Gap of a valence-bond solid of spins 5/2, 2 and 3

An infinite chain repeats the sites A, B, C, D, of spins 5/2, 2, 5/2, 3. H = Σhᵢ has P(7/2) + (1/2)P(9/2) on AB, P(7/2) + (1/2)P(9/2) on BC, P(7/2) + (1/2)P(9/2) + (1/3)P(11/2) on CD and P(7/2) + (1/2)P(9/2) + (1/3)P(11/2) on DA, where P(J) projects two neighbours on total spin J. Bound the bulk gap Δ.

All bounds are rounded outwards (lower ones down, upper ones up). The percentage width comes from the printed bounds, as does the percentage after “at least”, which is rounded down.

The ground state Ω has n = 2, 2, 3, 3 spin-½ singlets on AB, BC, CD, DA, which caps J at 5/2, 5/2, 5/2, 5/2, and is unique by the AKLT argument. With x = Sᵢ·Sᵢ₊₁:
AB, BC: J = 1/2, 3/2, 5/2, 7/2, 9/2 has x = −7, −11/2, −3, 1/2, 5, so h = −(x + 7)(2x + 11)(x + 3)(118x − 635)/181440
CD, DA: J = 1/2, 3/2, 5/2, 7/2, 9/2, 11/2 has x = −10, −17/2, −6, −5/2, 2, 15/2, so h = (x + 10)(2x + 17)(x + 6)(612x² − 6184x + 12395)/9979200

Upper bounds. The single mode ΣuᵢSᵢᶻΩ is orthogonal to Ω. Sᵢᶻ raises a bond's total spin J by at most 1, so the bond costs K|uᵢ − uᵢ₊₁|², with K the product of the top J's probability, the mean squared matrix element and the first penalty. Correlations are ⟨SᵢᶻSⱼᶻ⟩ = (Sᵢ+1)(Sⱼ+1)/3 times −n/(n+2) for each bond between.
bond | J: probability | squared element | K | −n/(n+2)
AB | 1/2: 3/10, 3/2: 21/50, 5/2: 7/25 | 5/2 → 7/2: 6/7 | 6/25 | −1/2
BC | 1/2: 3/10, 3/2: 21/50, 5/2: 7/25 | 5/2 → 7/2: 6/7 | 6/25 | −1/2
CD | 1/2: 1/3, 3/2: 32/75, 5/2: 6/25 | 5/2 → 7/2: 10/7 | 12/35 | −3/5
DA | 1/2: 1/3, 3/2: 32/75, 5/2: 6/25 | 5/2 → 7/2: 10/7 | 12/35 | −3/5
For uᵢ = (−1)ⁱ a cell has energy 816/175 and squared norm 672/13, so Δ ≤ 221/2450. Optimizing a plane wave that alters Ω's matrix-product tensors on 1, 2 sites (35, 183 parameters, 0.1 s) gives Δ ≤ 0.0902, 0.0617 at a phase per cell of 0. On 1 site, waves with Sᶻ = 0, 1, 2 give 0.0902, 0.0902, 0.269.

On three sites the penalized spins of the two bonds overlap by 6j symbols. The lowest sectors of h₁ + h₂ with several states in which both bonds can be penalized:
sites | total spin | bond spins | overlaps | least nonzero level
ABC | 3 | 7/2,9/2 × 7/2,9/2 | [[38/63,4√11/63], [4√11/63,5/126]] | (1764E² − 1547E + 297)(1764E² − 3745E + 1431) = 0, E = 0.2839
ABC | 4 | 7/2,9/2 × 7/2,9/2 | [[2/3,4√5/21], [4√5/21,5/42]] | (588E² − 455E + 33)(588E² − 1309E + 495) = 0, E = 0.08101
ABC | 5 | 7/2,9/2 × 7/2,9/2 | [[23/63,2√455/63], [2√455/63,5/18]] | (252E − 251)(252E² − 505E + 162) = 0, E = 0.4011
BCD | 5/2 | 7/2,9/2 × 7/2,9/2 | [[38/63,4√11/63], [4√11/63,5/126]] | (1764E² − 1547E + 297)(1764E² − 3745E + 1431) = 0, E = 0.2839
BCD | 7/2 | 7/2,9/2 × 7/2,9/2,11/2 | [[4√11/21,47√22/462,√(8/693)], [2√22/21,10√11/231,√77/462]] | 0.06501
BCD | 9/2 | 7/2,9/2 × 7/2,9/2,11/2 | [[2√5/21,8√385/231,√5005/231], [4√13/21,5√1001/462,2√77/231]] | 0.3098
CDA | 2 | 7/2,9/2 × 7/2,9/2 | [[38/63,4√11/63], [4√11/63,5/126]] | (1764E² − 1547E + 297)(1764E² − 3745E + 1431) = 0, E = 0.2839
CDA | 3 | 7/2,9/2,11/2 × 7/2,9/2,11/2 | [[37/63,2√5/9,√6/21], [2√5/9,239/1386,√30/231], [√6/21,√30/231,1/462]] | 0.05123
CDA | 4 | 7/2,9/2,11/2 × 7/2,9/2,11/2 | [[1/21,46√11/231,√6006/231], [46√11/231,191/462,√546/231], [√6006/231,√546/231,1/66]] | (116424E² − 183246E + 50171)(116424E³ − 243642E² + 125351E − 18150) = 0, E = 0.2592
DAB has the same least levels as BCD.
Over all sectors, listed or not, the nonzero levels are at least 0.081 on ABC; 0.065 on BCD and DAB; 0.0512 on CDA. As H² ≥ Σ(hᵢ + hᵢ₊₁)² − Σhᵢ², and h² is at most its largest weight times h, H² ≥ γH holds with γ, set by CD, equal to 0.065 + 0.0512 − 1, which is not positive.

Lower bounds. Let εₘ be the least nonzero level of m consecutive terms with open ends. Terms more than 1 apart commute, so their products are ≥ 0, and ‖h‖ ≤ 1. Squaring the block and adding its translates, as Knabe did, then gives Δ ≥ (mεₘ − 1)/(m − 1), which no length below makes positive. More flexibly, a semidefinite program makes Σᵢⱼhᵢhⱼ/(m − |i − j|) − γΣhᵢ/m + Y⊗1 − 1⊗Y ≥ 0 on the block, where Y acts on the excited states of m − 1 terms, within each total spin. Over all translates Y cancels and only distant products are missing, so H² ≥ γH and Δ ≥ γ.
m | largest matrix | εₘ ≥ | its total spin and sites | unknowns in Y | γ | seconds
2 | 6 | 0.0512 | 3, CDA | 10 | fails (≈ −0.68) | 0.1
3 | 23 | 0.0531 | 1, BCDA | 216 | fails (≈ −0.078) | 0.5
4 | 125 | 0.0580 | 3, BCDAB | 4978 | 0.0326 | 28

What mattered at m = 4. Each version of that inequality is limited by a worst block state (uncertified), whose products at distance 0, 1, … add up to about the best γ, in units of its energy. With Y = 0 it has 16, 34, 34, 16% of its energy on successive terms (averaged over degenerate states), whereas Y forces equal shares, on average over where the block starts.
version | % of its energy in the leading parts of h | products by distance | γ
Y = 0 | CD(7/2): 25, DA(7/2): 25, AB(7/2): 14, BC(7/2): 14, the rest: 22 | 0.886, −1.180, 0.141, 0.006 | none
no products beyond distance 1 | AB(7/2): 18, BC(7/2): 18, CD(7/2): 18, DA(7/2): 18, the rest: 28 | 0.861, −1.115 | none
full | CD(7/2): 22.3, DA(7/2): 22.3, AB(7/2): 17.3, BC(7/2): 17.3, the rest: 20.8 | 0.8954, −1.0171, 0.1455, 0.0088 | 0.0326

So 0.0326 ≤ Δ ≤ 0.0617, a width of 47% of the upper bound. The bound from the best explicit u above is too high by at least 46%.